A waveguide of width 3 with one bulge

x | 0 | 2 | 8 | 10 | 13 | 15 | 21 | 22 | 25 | 31 | 34
ceiling | 3 | 0 | 2 | −3 | −1 | −3 | −4 | −7 | −4 | −3 | −2
floor | 0 | −1 | −2 | −4 | −4 | −5 | −7 | −8 | −7 | −6 | −5

Two hard walls run straight between these heights, and level beyond them. Bound the eigenvalues λₙ of −∇² below the continuum.

Bounds are rounded outwards (lower ones down, upper ones up).

The continuum's edge is π²/9 = 1.096623. A cross-section of width w costs at least V = π²/w², so the lowest level of −f″ + Vf is a lower bound. Trial states f(x) times the local transverse ground state instead see W = V + (π²(a² + ab + b²)/3 + (a − b)²/4)/w², where a and b are the floor's and ceiling's slopes. So every level of −f″ + Wf is an upper bound (Born–Huang).

x | w | a, b | Ww²
0 to 2 | 3 to 1 | −1/2, −3/2 | 25π²/12 + 1/4 = 20.81
2 to 8 | 1 to 4 | −1/6, 1/3 | 37π²/36 + 1/16 = 10.21
8 to 10 | 4 to 1 | −1, −5/2 | 17π²/4 + 9/16 = 42.51
10 to 13 | 1 to 3 | 0, 2/3 | 31π²/27 + 1/9 = 11.44
13 to 15 | 3 to 2 | −1/2, −1 | 19π²/12 + 1/16 = 15.69
15 to 21 | 2 to 3 | −1/3, −1/6 | 115π²/108 + 1/144 = 10.52
21 to 22 | 3 to 1 | −1, −3 | 16π²/3 + 1 = 53.64
22 to 25 | 1 to 3 | 1/3, 1 | 40π²/27 + 1/9 = 14.73
25 to 31 | 3 | 1/6, 1/6 | 37π²/36 = 10.14
31 to 34 | 3 | 1/3, 1/3 | 10π²/9 = 10.97

At the energy edge − κ², the solution that decays on the left starts with f′/f = κ. By Sturm, a level lies lower exactly if f has a node or ends with f′/f < −κ. In unit steps, integrate with each step's least V at κ = 0.31, and with its largest W at κ = 0. The integration carries unrounded values.

to x | w there | least V | f′/f | largest W | f′/f
1 | 2 | 1.097 | 0.310 | 5.203 | 1.957
2 | 1 | 2.467 | 1.090 | 20.812 | 4.4
3 | 3/2 | 4.386 | 1.817 | 10.206 | 3.021
4 | 2 | 2.467 | 1.255 | 4.536 | 1.876
5 | 5/2 | 1.579 | 0.847 | 2.552 | 1.254
6 | 3 | 1.097 | 0.516 | 1.633 | 0.827
7 | 7/2 | 0.806 | 0.198 | 1.134 | 0.476
8 | 4 | 0.617 | −0.198 | 0.833 | 0.122
9 | 5/2 | 0.617 | −0.829 | 6.801 | 2.352
10 | 1 | 1.579 | −1.134 | 42.508 | 6.4
11 | 5/3 | 3.553 | 0.976 | 11.443 | 3.220
12 | 7/3 | 1.813 | 0.913 | 4.119 | 1.771
13 | 3 | 1.097 | 0.534 | 2.102 | 1.080
14 | 5/2 | 1.097 | 0.413 | 2.510 | 1.178
15 | 2 | 1.579 | 0.668 | 3.922 | 1.661
16 | 13/6 | 2.102 | 0.994 | 2.629 | 1.269
17 | 7/3 | 1.813 | 0.916 | 2.240 | 1.091
18 | 5/2 | 1.579 | 0.792 | 1.932 | 0.940
19 | 8/3 | 1.388 | 0.667 | 1.683 | 0.800
20 | 17/6 | 1.229 | 0.543 | 1.479 | 0.666
21 | 3 | 1.097 | 0.417 | 1.310 | 0.533
22 | 1 | 1.097 | 0.363 | 53.638 | 7.2
23 | 5/3 | 3.553 | 1.517 | 14.733 | 3.694
24 | 7/3 | 1.813 | 0.980 | 5.304 | 2.071
25 | 3 | 1.097 | 0.550 | 2.706 | 1.318
26 | 3 | 1.097 | 0.420 | 1.127 | 0.585
27 | 3 | 1.097 | 0.365 | 1.127 | 0.390
28 | 3 | 1.097 | 0.338 | 1.127 | 0.303
29 | 3 | 1.097 | 0.325 | 1.127 | 0.256
30 | 3 | 1.097 | 0.318 | 1.127 | 0.228
31 | 3 | 1.097 | 0.314 | 1.127 | 0.211
32 | 3 | 1.097 | 0.312 | 1.218 | 0.273
33 | 3 | 1.097 | 0.311 | 1.218 | 0.309
34 | 3 | 1.097 | 0.311 | 1.218 | 0.328

The first ends above −0.31 with no node, so no level is below 1.000. The second fails to show binding. These and finer steps give these levels, where with V only the first is a bound:

step | levels with V | with W
1 | 1.0072 | unbound
1/4 | unbound | unbound
1/32 | unbound | unbound

Neumann cuts at x = 0 and 34 leave level 1 at or above 1.185, so no level lies below the edge.